Which importance score picks the best cubic operators

Example 1: diphosphane with the three bonds at P2 each 24° out of plane, in 6-31G

Diphosphane (H₄P₂, SMILES PP, with its heavy atoms numbered from the left), with the three bonds at P2 each 24° out of plane. Its nuclei are fixed at these points, in Å:
P1 −0.968 0.508 0
P2 0.948 −0.475 0
H3 −1.491 −0.308 1.003
H4 −1.491 −0.308 −1.003
H5 1.636 0.056 −1.092
H6 1.636 0.056 1.092
We keep 14 electrons in 24 localized RHF/6-31G orbitals, and freeze 20 core electrons. Filled in Hartree–Fock: 1 = sp(P1), 2 = σ(P1–P2), 3 = σ(P1–H3), 4 = σ(P1–H4), 5 = sp(P2), 6 = σ(P2–H5), 7 = σ(P2–H6). Empty: 8 = σ*(P1–P2), 9 = σ*(P1–H3), 10 = σ*(P1–H4), 11 = σ*(P2–H5), 12 = σ*(P2–H6). Outer (empty, and beyond the valence shells): 13–16 = s, px, py, pz on P1; 17–20 = s, px, py, pz on P2; 21 = s on H3; 22 = s on H4; 23 = s on H5; 24 = s on H6.

H is the Hamiltonian in these orbitals, defined by its integrals rounded to doubles, and E₀ is its lowest singlet energy, in this finite basis and not the continuum. Energies are in millihartree, measured from the Hartree–Fock energy, rounded to −683.64076 hartree. Hartree–Fock means the solution that our iterations reach, which need not be the lowest. Bounds are proved, rounding errors included, and other numbers are only computed. The bounds are rounded outwards, and the windows between them come from the printed numbers. A solve can stop short of its optimum, usually by under 0.1 millihartree, so two solves of the same program can differ slightly.

A lower bound L comes from a semidefinite program that writes H − L as a sum of squares, plus terms that vanish at this electron number and spin. The P, Q and G conditions supply the squares O†O in which O is a sum of terms a_p a_q (P), of terms a†_p a†_q (Q), or of terms a†_p a_q and a constant (G). The T2′ condition supplies (C + u)†(C + u) + (C + v)(C + v)†, whose three-body parts cancel. Here C is a sum of cubic terms a†_p a_q a_r, and u and v are sums of single annihilators. We use the doublet part of T2′, in which C has spin ½ and is a sum of terms E_pq a_r, where E_pq = a†_p↑ a_q↑ + a†_p↓ a_q↓. The dual program minimizes the energy over one- and two-electron density matrices that give the vanishing terms a zero mean and no allowed square a negative one. No real state need have these relaxed density matrices. A square's mean is a quadratic form in its coefficients, so each condition says that this form's matrix has no negative eigenvalue. To write it, we normal-order the terms with respect to Hartree–Fock, and count distinct products of spin-orbital operators as orthonormal.

An upper bound comes from a trial state, for which we try two or more choices of orbitals and starting point, suggested by a rough solve with T2′, and keep the most promising. Apart from the bound, we compute the state's second-order perturbation correction, from a random sample of its terms if there are too many to sum.

A selected-CI trial state of about 1.6 million determinants in localized orbitals gives E₀ ≤ −149.7, and second-order perturbation theory would lower its energy by 0.48. P, Q and G give E₀ ≥ −201.2, so the window between the bounds is 51.5 wide.

The whole T2′ matrix has rows for 24³ = 13824 index triples pqr. It gives E₀ ≥ −151.5, a window of 1.8. We now start from no triples, and add them in batches. In each round every score below proposes the remaining triples that it ranks highest, we solve with each proposal, and we keep the one that gains most. The batches' sizes are drawn at random, first as 2% to 4% of all triples and then as 45% to 90% of those that we have, and rounded to one figure. We stop once we have 97% of the whole matrix's gain, or when the next batch, before rounding, would take us past 70% of its triples. The triples pqr and prq go together, with the larger of their scores. We work out the scores with energies in hartree, and add 10⁻⁷ d_p d_q d_r to break ties. Here d_p is how far the trial state's occupation of p lies from Hartree–Fock's, and Γ_ps,qr = Σ_στ ⟨a†_pσ a†_sτ a_rτ a_qσ⟩ is the two-electron density matrix.
- median change: the median of d_p, d_q and d_r.
- product: d_p d_q d_r.
- amplitudes: the sum over s of the squared first-order amplitude (pq|sr)/(|f_p − f_q| + |f_s − f_r|), with f the diagonal of the spin-averaged Fock matrix, when q and r are occupied and p and s empty or the reverse.
- relaxed Γ: the sum of Γ_ps,qr² over s in the present relaxed density matrices, for p and s different from q and r.
- discrepancy: the sum over s of the squared difference between the present relaxed Γ_ps,qr and the trial state's.
- eigenvectors: the squared coefficient of the triple in the ten lowest eigenvectors of the whole T2′ matrix at the present relaxed density matrices, each weighted by the size of its eigenvalue, and averaged over pqr and prq.

In order of the orbitals, d = 0.030, 0.035, 0.032, 0.032, 0.029, 0.031, 0.031, 0.040, 0.032, 0.032, 0.031, 0.031, 0.005, 0.004, 0.008, 0.004, 0.005, 0.004, 0.010, 0.004, 0.003, 0.003, 0.003, 0.003.

Before trying a change, we find the lowest and the fifth-lowest eigenvalue of the enlarged T2′ matrix at the present relaxed density matrices, in thousandths. A negative eigenvalue is a violation, and any above −0.05 is shown as 0. For each proposal we also give its two highest triples, and its commonest patterns. A pattern such as e†ff says that p is an empty valence orbital and q and r are filled, and o is outer.

Round 1, with a batch of at most 500 triples.
score | highest triples | patterns | lowest eigenvalue | fifth
median change | (8,8,8) (2,8,8) | e†fe 16%, e†eo 13%, f†fe 12% | −5.3 | −3.7
product | (8,8,8) (2,8,8) | e†fe 27%, f†fe 26%, f†ee 13% | −8.2 | −5.2
amplitudes | (9,3,3) (10,4,4) | f†eo 26%, o†ff 23%, e†ff 19% | −11.0 | −7.7
relaxed Γ | (3,9,9) (4,10,10) | e†ff 28%, f†ee 23%, f†eo 23% | −14.7 | −9.2
discrepancy | (1,5,1) (5,5,1) | e†ff 34%, f†ee 23%, f†ff 21% | −15.9 | −10.3
eigenvectors | (1,1,1) (5,5,5) | f†ff 29%, f†fe 28%, e†fe 24% | −9.9 | −8.4
Gains (here and below, from the unrounded bounds), largest first: amplitudes 9.8, relaxed Γ 9.0, discrepancy 7.5, eigenvectors 5.4, product 1.6, median change 0.77.
The best proposal makes 499 triples and gives E₀ ≥ −191.4, a window of 41.7.

Round 2, with a batch of at most 400 triples.
score | highest triples | patterns | lowest eigenvalue | fifth
median change | (8,8,8) (8,8,2) | e†fe 20%, f†fe 14%, e†eo 12% | −9.3 | −6.9
product | (8,8,8) (8,8,2) | e†fe 34%, f†fe 31%, e†ee 15% | −10.6 | −8.0
amplitudes | (5,20,11) (17,7,6) | f†eo 36%, e†ff 18%, o†ff 18% | −7.1 | −4.6
relaxed Γ | (3,12,11) (4,12,11) | f†eo 31%, e†ff 31%, o†ff 21% | −7.2 | −6.0
discrepancy | (1,5,1) (5,5,1) | e†ff 30%, f†ff 26%, f†fe 21% | −12.8 | −10.4
eigenvectors | (1,1,1) (5,5,5) | f†fe 34%, f†ff 31%, e†fe 20% | −14.7 | −11.6
Gains, largest first: eigenvectors 13.9, discrepancy 13.0, amplitudes 8.6, relaxed Γ 7.7, median change 6.7, product 6.5.
The best proposal makes 899 triples and gives E₀ ≥ −177.6, a window of 27.9.

Round 3, with a batch of at most 700 triples.
score | highest triples | patterns | lowest eigenvalue | fifth
median change | (10,8,8) (9,8,8) | e†eo 24%, e†fe 14%, o†ee 12% | −3.4 | −2.0
product | (10,8,8) (9,8,8) | f†fe 31%, e†fe 24%, f†ff 19% | −3.8 | −3.1
amplitudes | (5,20,11) (17,7,6) | f†eo 38%, o†ff 23%, f†oo 14% | −5.7 | −3.8
relaxed Γ | (17,5,1) (1,11,9) | f†eo 34%, o†ff 26%, e†ff 19% | −5.7 | −4.1
discrepancy | (11,4,3) (12,4,3) | f†eo 27%, o†ff 26%, e†ff 21% | −4.8 | −3.9
eigenvectors | (8,12,5) (8,11,5) | f†fe 25%, f†ff 22%, e†fe 13% | −4.5 | −3.3
Gains, largest first: amplitudes 10.8, relaxed Γ 10.8, discrepancy 8.4, eigenvectors 5.4, product 5.1, median change 4.2.
The best proposal makes 1598 triples and gives E₀ ≥ −166.8, a window of 17.1.

Round 4, with a batch of at most 1000 triples.
score | highest triples | patterns | lowest eigenvalue | fifth
median change | (10,8,8) (9,8,8) | e†eo 22%, e†fe 12%, e†fo 12% | −3.2 | −2.0
product | (10,8,8) (9,8,8) | f†fe 36%, e†fe 27%, f†ff 22% | −4.1 | −3.2
amplitudes | (16,6,5) (6,15,11) | f†oo 37%, f†eo 33%, o†ff 23% | −1.9 | −1.2
relaxed Γ | (9,7,6) (10,7,6) | f†eo 29%, f†oo 27%, o†ff 23% | −2.3 | −1.9
discrepancy | (9,7,6) (10,7,6) | o†ff 25%, f†oo 22%, f†eo 22% | −2.3 | −1.8
eigenvectors | (3,1,1) (4,1,1) | f†fe 19%, f†ff 16%, o†fo 15% | −5.0 | −3.8
Gains, largest first: eigenvectors 6.3, relaxed Γ 4.4, product 3.9, discrepancy 3.6, median change 3.3, amplitudes 3.0.
The best proposal makes 2597 triples and gives E₀ ≥ −160.4, a window of 10.7.

Round 5, with a batch of at most 2000 triples.
score | highest triples | patterns | lowest eigenvalue | fifth
median change | (8,19,8) (8,15,8) | f†fo 23%, o†fe 15%, e†fo 14% | −1.3 | −1.1
product | (8,10,10) (8,9,9) | f†fo 19%, o†fe 15%, e†fo 14% | −1.7 | −1.2
amplitudes | (16,6,5) (6,15,11) | f†oo 41%, f†eo 22%, o†ff 16% | −1.9 | −1.3
relaxed Γ | (9,7,6) (10,7,6) | f†oo 35%, f†eo 21%, o†ff 16% | −2.0 | −1.5
discrepancy | (9,7,6) (10,7,6) | f†oo 36%, f†eo 20%, o†ff 16% | −1.9 | −1.4
eigenvectors | (13,13,1) (19,19,1) | o†fo 27%, e†fo 18% | −2.0 | −1.7
Gains, largest first: eigenvectors 5.2, relaxed Γ 4.9, discrepancy 4.4, amplitudes 3.6, median change 3.2, product 3.2.
The best proposal makes 4597 triples and gives E₀ ≥ −155.3, a window of 5.6.

Round 6, with a batch of at most 4000 triples.
score | highest triples | patterns | lowest eigenvalue | fifth
median change | (16,8,8) (8,21,8) | f†fo 25%, o†fe 17%, f†eo 11% | −1.1 | −0.9
product | (8,10,10) (8,9,9) | f†fo 25%, o†fe 17%, f†eo 11% | −1.1 | −0.9
amplitudes | (16,6,5) (6,15,11) | f†oo 20%, f†fo 19%, o†fe 13% | −1.3 | −1.0
relaxed Γ | (10,7,6) (9,7,6) | f†oo 20%, f†fo 17%, o†fe 14% | −1.3 | −1.0
discrepancy | (10,7,6) (9,7,6) | f†oo 21%, o†fe 15%, f†fo 15% | −1.3 | −1.0
eigenvectors | (16,13,2) (23,12,11) | o†fo 28%, o†eo 23% | −0.7 | −0.6
Gains, largest first: relaxed Γ 3.3, amplitudes 3.3, discrepancy 3.3, median change 3.1, product 3.1, eigenvectors 1.7.
The best proposal makes 8596 triples and gives E₀ ≥ −151.9, a window of 2.2.

So 62% of the triples gain 49.3 of the possible 49.7, or 99%.

Example 2: diphosphane with the three bonds at P2 each 8° out of plane, in 6-31G

The definitions and methods carry over from above, with every symbol now referring to this example.

Diphosphane (H₄P₂, SMILES PP, with its heavy atoms numbered from the left), with the three bonds at P2 each 8° out of plane. Its nuclei are fixed at these points, in Å:
P1 −1.082 0.254 0
P2 1.03 −0.163 0
H3 −1.361 −0.675 1.003
H4 −1.361 −0.675 −1.003
H5 1.752 −0.008 −1.184
H6 1.752 −0.008 1.184
We keep 14 electrons in 24 localized RHF/6-31G orbitals, and freeze 20 core electrons. Filled in Hartree–Fock: 1 = sp(P1), 2 = σ(P1–P2), 3 = σ(P1–H3), 4 = σ(P1–H4), 5 = sp(P2), 6 = σ(P2–H5), 7 = σ(P2–H6). Empty: 8 = σ*(P1–P2), 9 = σ*(P1–H3), 10 = σ*(P1–H4), 11 = σ*(P2–H5), 12 = σ*(P2–H6). Outer (empty, and beyond the valence shells): 13–16 = s, px, py, pz on P1; 17–20 = s, px, py, pz on P2; 21 = s on H3; 22 = s on H4; 23 = s on H5; 24 = s on H6.

Energies are in millihartree, measured from the Hartree–Fock energy, rounded to −683.60698 hartree.

A selected-CI trial state of about 1 million determinants in localized orbitals gives E₀ ≤ −149.6, and second-order perturbation theory would lower its energy by 0.71. P, Q and G give E₀ ≥ −203.6, so the window between the bounds is 54.0 wide.

The whole T2′ matrix has rows for 24³ = 13824 index triples pqr. It gives E₀ ≥ −151.7, a window of 2.1. We now start from no triples, and add them in batches.
- least change: the least of d_p, d_q and d_r.
- trial Γ: the sum of Γ_ps,qr² over s in the trial state, for p and s different from q and r.
- weighted eigenvectors: the triple's diagonal element in the whole T2′ matrix at the present relaxed density matrices, times its squared coefficient in the ten lowest eigenvectors, each weighted by the size of its eigenvalue, and averaged over pqr and prq.

In order of the orbitals, d = 0.031, 0.034, 0.032, 0.032, 0.026, 0.031, 0.031, 0.039, 0.032, 0.032, 0.029, 0.029, 0.005, 0.004, 0.007, 0.004, 0.007, 0.004, 0.013, 0.004, 0.003, 0.003, 0.002, 0.002.

Round 1, with a batch of at most 500 triples.
score | highest triples | patterns | lowest eigenvalue | fifth
least change | (8,8,8) (2,8,8) | f†fe 30%, f†ff 22%, e†fe 18% | −6.4 | −4.5
product | (8,8,8) (2,8,8) | f†fe 25%, e†fe 24%, f†ff 15% | −9.7 | −5.8
relaxed Γ | (4,10,10) (3,9,9) | e†ff 28%, f†eo 23%, f†ee 21% | −14.2 | −9.7
trial Γ | (4,10,10) (3,9,9) | f†eo 27%, o†ff 21%, e†ff 20% | −13.9 | −8.5
discrepancy | (1,5,1) (5,5,1) | e†ff 32%, f†ee 21%, f†ff 20% | −18.3 | −10.7
eigenvectors | (1,1,1) (6,11,11) | f†fe 33%, f†ff 26%, e†fe 22% | −12.8 | −9.2
weighted eigenvectors | (7,12,12) (6,11,11) | e†ff 22%, f†ee 21%, f†eo 20% | −21.1 | −13.5
Gains (here and below, from the unrounded bounds), largest first: weighted eigenvectors 15.3, relaxed Γ 9.1, trial Γ 8.7, discrepancy 8.3, eigenvectors 5.9, product 1.8, least change 1.0.
The best proposal makes 500 triples and gives E₀ ≥ −188.3, a window of 38.7.

Round 2, with a batch of at most 300 triples.
score | highest triples | patterns | lowest eigenvalue | fifth
least change | (10,8,8) (8,10,2) | f†fe 40%, e†fe 24%, f†ff 19% | −7.4 | −4.3
product | (10,8,8) (9,8,8) | e†fe 36%, f†fe 35%, e†ee 12% | −5.8 | −4.2
relaxed Γ | (15,1,1) (12,4,3) | o†ff 35%, f†eo 31%, e†ff 16% | −4.7 | −3.6
trial Γ | (15,1,1) (13,1,1) | o†ff 38%, f†eo 34%, f†oo 17% | −4.3 | −2.9
discrepancy | (2,5,2) (3,5,3) | e†ff 23%, o†ff 20%, f†ff 17% | −7.7 | −4.4
eigenvectors | (3,9,3) (4,10,4) | f†fe 35%, f†ff 29%, e†fe 28% | −9.0 | −5.2
weighted eigenvectors | (2,3,2) (2,4,2) | f†eo 39%, o†ff 12%, f†ee 12% | −10.4 | −4.9
Gains, largest first: weighted eigenvectors 9.1, relaxed Γ 8.4, trial Γ 8.2, discrepancy 5.7, eigenvectors 4.9, least change 3.3, product 3.0.
The best proposal makes 800 triples and gives E₀ ≥ −179.2, a window of 29.6.

Round 3, with a batch of at most 700 triples.
score | highest triples | patterns | lowest eigenvalue | fifth
least change | (10,8,8) (8,10,2) | f†fe 37%, e†fe 24%, f†ff 22% | −5.1 | −3.6
product | (10,8,8) (9,8,8) | f†fe 38%, e†fe 23%, f†ff 20% | −5.2 | −4.1
relaxed Γ | (13,1,1) (24,7,7) | o†ff 33%, f†eo 32%, f†oo 16% | −4.2 | −3.2
trial Γ | (13,1,1) (24,7,7) | o†ff 29%, f†eo 24%, f†oo 19% | −4.2 | −3.3
discrepancy | (4,5,4) (6,6,1) | o†ff 30%, f†eo 24%, e†ff 13% | −4.2 | −3.3
eigenvectors | (4,5,4) (5,8,2) | f†fe 30%, f†ff 26%, e†fe 21% | −6.6 | −4.7
weighted eigenvectors | (4,5,4) (4,1,1) | f†eo 27%, f†fe 16%, f†oo 15% | −6.8 | −5.5
Gains, largest first: trial Γ 10.2, weighted eigenvectors 10.1, relaxed Γ 9.5, discrepancy 7.5, eigenvectors 6.2, product 4.5, least change 4.0.
The best proposal makes 1500 triples and gives E₀ ≥ −168.9, a window of 19.3.

Round 4, with a batch of at most 1000 triples.
score | highest triples | patterns | lowest eigenvalue | fifth
least change | (10,8,8) (10,8,2) | f†fe 37%, e†fe 28%, f†ff 20% | −5.3 | −4.0
product | (10,8,8) (9,8,8) | f†fe 37%, e†fe 28%, f†ff 21% | −5.3 | −4.0
relaxed Γ | (10,5,3) (9,5,4) | f†eo 32%, o†ff 26%, f†oo 26% | −2.9 | −2.0
trial Γ | (18,7,4) (18,6,3) | f†eo 28%, f†oo 19%, o†ff 19% | −2.7 | −1.8
discrepancy | (4,5,4) (7,7,1) | o†ff 22%, f†oo 18%, f†eo 16% | −3.7 | −3.0
eigenvectors | (4,8,1) (3,8,1) | f†fe 22%, f†ff 19%, e†fe 13% | −6.4 | −4.8
weighted eigenvectors | (4,5,4) (4,8,1) | f†fe 21%, f†ff 18%, e†fe 13% | −6.5 | −5.1
Gains, largest first: eigenvectors 7.6, weighted eigenvectors 7.5, discrepancy 5.4, trial Γ 5.2, least change 4.8, product 4.7, relaxed Γ 4.5.
The best proposal makes 2499 triples and gives E₀ ≥ −161.4, a window of 11.8.

Round 5, with a batch of at most 1000 triples.
score | highest triples | patterns | lowest eigenvalue | fifth
least change | (9,10,2) (10,9,2) | f†fe 20%, e†fe 17%, f†fo 12% | −1.1 | −0.8
product | (8,10,7) (10,8,7) | f†fe 20%, e†fe 17%, f†fo 11% | −1.1 | −0.8
relaxed Γ | (10,5,3) (9,6,4) | f†eo 34%, f†oo 29%, o†ff 27% | −1.7 | −1.1
trial Γ | (18,7,4) (18,6,3) | f†eo 29%, f†oo 22%, o†ff 20% | −1.5 | −1.2
discrepancy | (9,6,4) (10,7,3) | f†oo 29%, o†ff 27%, f†eo 25% | −1.6 | −1.1
eigenvectors | (18,20,18) (13,13,1) | o†fo 29%, e†fo 21%, o†eo 10% | −1.9 | −1.4
weighted eigenvectors | (20,4,4) (20,3,3) | f†eo 22%, f†oo 15% | −2.3 | −1.8
Gains, largest first: weighted eigenvectors 4.5, trial Γ 4.0, relaxed Γ 3.5, eigenvectors 3.5, discrepancy 3.2, least change 1.6, product 1.6.
The best proposal makes 3498 triples and gives E₀ ≥ −156.8, a window of 7.2.

Round 6, with a batch of at most 2000 triples.
score | highest triples | patterns | lowest eigenvalue | fifth
least change | (9,10,2) (10,9,2) | f†fo 16%, o†fe 12%, e†fo 12% | −0.9 | −0.8
product | (8,10,7) (10,8,7) | f†fo 23%, o†fe 17%, e†fo 17% | −1.0 | −0.8
relaxed Γ | (11,7,1) (12,6,1) | f†oo 32%, f†fo 13%, o†ff 12% | −0.8 | −0.7
trial Γ | (18,7,4) (18,6,3) | f†oo 26%, f†fo 16%, o†ff 12% | −0.8 | −0.7
discrepancy | (11,7,1) (12,6,1) | f†oo 32%, f†fo 13%, o†ff 12% | −0.8 | −0.7
eigenvectors | (14,10,8) (21,21,1) | o†fo 31%, e†fo 26%, o†eo 19% | −1.3 | −1.1
weighted eigenvectors | (10,17,4) (7,9,7) | e†fo 15%, o†fo 11% | −1.3 | −1.2
Gains, largest first: weighted eigenvectors 3.3, eigenvectors 2.9, trial Γ 2.7, relaxed Γ 2.5, discrepancy 2.4, product 1.9, least change 1.6.
The best proposal makes 5497 triples and gives E₀ ≥ −153.6, a window of 4.0.

Round 7, with a batch of at most 3000 triples.
score | highest triples | patterns | lowest eigenvalue | fifth
least change | (7,9,2) (3,10,7) | f†fo 18%, o†fo 17%, o†eo 13% | −0.5 | −0.4
product | (8,11,10) (8,12,9) | f†fo 29%, o†fe 17%, e†fo 15% | −0.5 | −0.3
relaxed Γ | (24,7,4) (24,7,3) | f†fo 22%, f†oo 17%, o†fo 14% | −0.5 | −0.4
trial Γ | (1,13,4) (4,21,16) | f†fo 23%, o†fo 17%, f†oo 16% | −0.5 | −0.4
discrepancy | (24,6,3) (10,6,3) | f†fo 19%, f†oo 17%, o†fo 14% | −0.6 | −0.4
eigenvectors | (23,23,6) (23,23,11) | o†fo 39%, o†eo 26%, o†oo 14% | −0.7 | −0.6
weighted eigenvectors | (11,20,7) (12,20,6) | o†fo 23%, o†eo 14%, e†fo 10% | −0.8 | −0.6
Gains, largest first: weighted eigenvectors 1.5, discrepancy 1.2, relaxed Γ 1.1, trial Γ 1.1, eigenvectors 1.1, product 0.91, least change 0.88.
The best proposal makes 8496 triples and gives E₀ ≥ −152.1, a window of 2.5.

So 61% of the triples gain 51.5 of the possible 51.9, or 99%.